Bounds without integrals for a hindered plane rotor

(a) A plane rotor has H = −d²/dθ² + V with V = −cos 2θ + 9 cos 4θ, on 2π-periodic functions and in units of its rotational constant. E₀ is its lowest energy. Enclose E₀ between the extremes of local energies.
(b) As in (a), with V = −2 cos 2θ + 9 cos 4θ.
(c) As in (a), with V = −4 cos 2θ + 9 cos 4θ.

Bounds are rounded outwards (lower ones down, upper ones up). Gaps and percentages come from the rounded numbers as printed.

(a) The ground state has no node, so work among states even in θ. With c = cos θ ∈ [−1, 1], V = 72c⁴ − 74c² + 10.

The positive function φ = exp(−∫W dθ) has the local energy U = Hφ/φ = V + W′ − W². Barta's inequality gives E₀ ≥ inf U. If φ has finite energy, its energy is an average of U, so E₀ ≤ sup U too.

With W = ac³ sin θ, U = a²c⁸ − a²c⁶ + (4a + 72)c⁴ − (3a + 74)c² + 10, and inf U is largest near a = −2.83. For W = −3c³ sin θ,
  W′ = 9c² − 12c⁴ and W² = 9c⁶ − 9c⁸
  U = 9c⁸ − 9c⁶ + 60c⁴ − 65c² + 10
  U + 25/3 = 9c⁸ − 9c⁶ + 60c⁴ − 65c² + 55/3 = 9c⁴(c² − 1/2)² + (231/4)(c² − 130/231)² + 10/231 ≥ 0
so E₀ ≥ −25/3 > −8.34.

With W = (bc³ + ac) sin θ, U = b²c⁸ + (2ab − b²)c⁶ + (a² − 2ab + 4b + 72)c⁴ + (−a² + 2a − 3b − 74)c² + 10 − a, and inf U is largest near a = 6.58 and b = −12.6. For W = (13c/2 − 25c³/2) sin θ,
  W′ = −50c⁴ + 101c²/2 − 13/2 and W² = −625c⁸/4 + 1275c⁶/4 − 819c⁴/4 + 169c²/4
  U = 625c⁸/4 − 1275c⁶/4 + 907c⁴/4 − 263c²/4 + 7/2
  U + 27/8 = (625/4)(c⁴ − 51c²/50 + 1/5)² + (8/5)(c² − 5/8)² + 7c⁴/80 ≥ 0
so E₀ ≥ −27/8 > −3.38.

The same form can make sup U small instead. For W = (10c − 18c³) sin θ,
  W′ = −72c⁴ + 74c² − 10 and W² = −324c⁸ + 684c⁶ − 460c⁴ + 100c²
  U = 324c⁸ − 684c⁶ + 460c⁴ − 100c²
  −U = 324c²(1 − c²)(c² − 5/9)² ≥ 0
so E₀ ≤ 0. Here φ is smooth and bounded.

So −3.38 ≤ E₀ ≤ 0.00, a gap of 50% of the zero-point energy (6.73). Numerically (uncertified) E₀ ≈ −2.283. On the same scale the lower bounds −8.34 and −3.38 miss it by 90% and 16%, and the upper by 34%.

(b) With c = cos θ ∈ [−1, 1], V = 72c⁴ − 76c² + 11.

With W = ac³ sin θ, U = a²c⁸ − a²c⁶ + (4a + 72)c⁴ − (3a + 76)c² + 11, and inf U is largest near a = −2.63. For W = −3c³ sin θ,
  W′ = 9c² − 12c⁴ and W² = 9c⁶ − 9c⁸
  U = 9c⁸ − 9c⁶ + 60c⁴ − 67c² + 11
  U + 17/2 = 9c⁸ − 9c⁶ + 60c⁴ − 67c² + 39/2 = 9c⁴(c² − 1/2)² + (231/4)(c² − 134/231)² + 31/462 ≥ 0
so E₀ ≥ −17/2 = −8.5.

With W = (bc³ + ac) sin θ, U = b²c⁸ + (2ab − b²)c⁶ + (a² − 2ab + 4b + 72)c⁴ + (−a² + 2a − 3b − 76)c² + 11 − a, and inf U is largest near a = 6.86 and b = −12.5. For W = (7c − 13c³) sin θ,
  W′ = −52c⁴ + 53c² − 7 and W² = −169c⁸ + 351c⁶ − 231c⁴ + 49c²
  U = 169c⁸ − 351c⁶ + 251c⁴ − 72c² + 4
  U + 87/25 = 169c⁸ − 351c⁶ + 251c⁴ − 72c² + 187/25 = 169(c⁴ − 27c²/26 + 1/5)² + (9/8)(c² − 4/5)² + c⁴/40 ≥ 0
so E₀ ≥ −87/25 = −3.48.

The same form can make sup U small instead. For W = (11c − 18c³) sin θ,
  W′ = −72c⁴ + 76c² − 11 and W² = −324c⁸ + 720c⁶ − 517c⁴ + 121c²
  U = 324c⁸ − 720c⁶ + 517c⁴ − 121c²
  −U = 324c²(1 − c²)(c² − 11/18)² ≥ 0
so E₀ ≤ 0. Here φ is smooth and bounded.

So −3.48 ≤ E₀ ≤ 0.00, a gap of 52% of the zero-point energy (6.69). Numerically (uncertified) E₀ ≈ −2.363. On the same scale the lower bounds −8.50 and −3.48 miss it by 92% and 17%, and the upper by 35%.

(c) With c = cos θ ∈ [−1, 1], V = 72c⁴ − 80c² + 13.

With W = ac³ sin θ, U = a²c⁸ − a²c⁶ + (4a + 72)c⁴ − (3a + 80)c² + 13, and inf U is largest near a = −2.24. For W = −2c³ sin θ,
  W′ = 6c² − 8c⁴ and W² = 4c⁶ − 4c⁸
  U = 4c⁸ − 4c⁶ + 64c⁴ − 74c² + 13
  U + 44/5 = 4c⁸ − 4c⁶ + 64c⁴ − 74c² + 109/5 = (c² − 1/2)²(4c⁴ + 8) + 55(c² − 3/5)² ≥ 0
so E₀ ≥ −44/5 = −8.8.

With W = (bc³ + ac) sin θ, U = b²c⁸ + (2ab − b²)c⁶ + (a² − 2ab + 4b + 72)c⁴ + (−a² + 2a − 3b − 80)c² + 13 − a, and inf U is largest near a = 7.40 and b = −12.5. For W = (15c/2 − 25c³/2) sin θ,
  W′ = −50c⁴ + 105c²/2 − 15/2 and W² = −625c⁸/4 + 1375c⁶/4 − 975c⁴/4 + 225c²/4
  U = 625c⁸/4 − 1375c⁶/4 + 1063c⁴/4 − 335c²/4 + 11/2
  U + 15/4 = (c² − 3/10)²[(625/4)(c² − 4/5)² + 50/43] + (361/688)(c² − 10/19)² ≥ 0
so E₀ ≥ −15/4 = −3.75.

The same form can make sup U small instead. For W = (13c − 18c³) sin θ,
  W′ = −72c⁴ + 80c² − 13 and W² = −324c⁸ + 792c⁶ − 637c⁴ + 169c²
  U = 324c⁸ − 792c⁶ + 637c⁴ − 169c²
  −U = 324c²(1 − c²)(c² − 13/18)² ≥ 0
so E₀ ≤ 0. Here φ is smooth and bounded.

So −3.75 ≤ E₀ ≤ 0.00, a gap of 57% of the zero-point energy (6.54). Numerically (uncertified) E₀ ≈ −2.680. On the same scale the lower bounds −8.80 and −3.75 miss it by 94% and 16%, and the upper by 41%.